Relaxation rate of a birth–death process with cooperative self-activation

A count n = 0, 1, 2, … rises by one at rate b(n) = 1 + 6n²/(n² + 16) (inflow + cooperative self-activation) and falls by one at rate d(n) = n (decay). Bound the generator's gap Δ, with no cut-off on n.

Bounds are rounded outwards (lower ones down, upper ones up), and the constant B in Hardy's inequality is rounded up. Percentages come from the printed bounds.

For any observable f, the differences f(n+1) − f(n) decay under a tridiagonal matrix whose row n is −d(n), a(n) = b(n) + d(n+1), −b(n+1). Constants drop out, so its lowest level is Δ. A positive trial vector with successive ratios v(n) gives Chen's Barta-type bound Δ ≥ inf κ(n), κ = a(n) − d(n)/v(n−1) − b(n+1)v(n).
With v = 1, κ = (n⁴ + 2n³ + 33n² − 160n + 176)/[(n² + 2n + 17)(n² + 16)], and runs 11/17, 13/85, 0.04, 0.16, 14/41, 0.505, …. Its least value is at n = 2, so Δ ≥ 1/25.

From π(n+1)/π(n) = b(n)/d(n+1), the equilibrium π runs 0.217, 0.217, 0.147, 0.108, 0.085, 0.068, 0.053, 0.039, 0.027, 0.017, 0.010, 0.0058, 0.0031, …, with median 2. Hardy's inequality gives Δ ≥ 1/(4B), where B is the largest product of a tail's probability and the resistance Σ1/(πb) between it and the median. From the unrounded π, the largest on each side are 0.217 × 8.01 for n ≤ 0 and 0.226 × 8.97 for n ≥ 5. So Δ ≥ 1/(4 × 2.03) ≥ 0.123.

To force κ ≥ x, take p(n) = b(n+1)v(n) from the pivots p(n) = a(n) − x − b(n)d(n)/p(n−1):
n | b | d | a | p at x = 0.36, rounded down | at 0.361, up
0 | 1 | 0 | 2 | 1.64 | 1.639
1 | 23/17 | 1 | 57/17 | 2.1679 | 2.1665
2 | 2.2 | 2 | 5.2 | 2.8103 | 2.8081
3 | 3.16 | 3 | 7.16 | 3.4266 | 3.4231
4 | 4 | 4 | 9 | 3.9706 | 3.9649
5 | 191/41 | 5 | 437/41 | 4.4322 | 4.4229
6 | 67/13 | 6 | 158/13 | 4.8169 | 4.8013
7 | 359/65 | 7 | 879/65 | 5.1368 | 5.1098
8 | 5.8 | 8 | 14.8 | 5.4071 | 5.3585
9 | 583/97 | 9 | 1553/97 | 5.6462 | 5.5546
10 | 179/29 | 10 | 498/29 | 5.8804 | 5.6992
11 | 863/137 | 11 | 2507/137 | 6.1557 | 5.7801
12 | 6.4 | 12 | 19.4 | 6.5637 | 5.7521
13 | 1199/185 | 13 | 3789/185 | – | 5.4726
14 | 347/53 | 14 | 1142/53 | – | 4.4373
15 | 1591/241 | 15 | 5447/241 | – | −0.075815
As p(12) ≥ b(13), continue with v = 1. Then κ(13 + j) − 0.36 ≥ (16j⁴ + 864j³ + 18000j² + 166272j + 562720)/[25(j² + 26j + 185)(j² + 28j + 212)] ≥ 0, so Δ ≥ 0.36. The pivot −0.075815 shows that a finite block has a level at or below 0.361, so Δ ≤ 0.361.

The same two tests, with x optimized:
pivots kept | tail v | Δ ≥ | Δ ≤ | width over the best upper bound | seconds
3 | 1 | 0.159 | 0.982 | 228% | 0.1
6 | 1 | 0.272 | 0.533 | 72% | 0.2
9 | 1 | 0.346 | 0.402 | 16% | 0.2
12 | 1 | 0.3594 | 0.3674 | 2.2% | 0.1
15 | 1 | 0.360619 | 0.36135 | 0.20% | 0.1
18 | 1 | 0.360693 | 0.360736 | 0.012% | 0.1
21 | 1 | 0.360696 | 0.360699 | <0.001% | 0.2

So 0.360696 ≤ Δ ≤ 0.360699, a width of under 0.001% of the upper bound. Hardy reaches 34% of that bound, and v = 1 reaches 11%. The test function n has ⟨b⟩/Var n ≈ 2.72/7.09, about 1.06 times that bound (uncertified).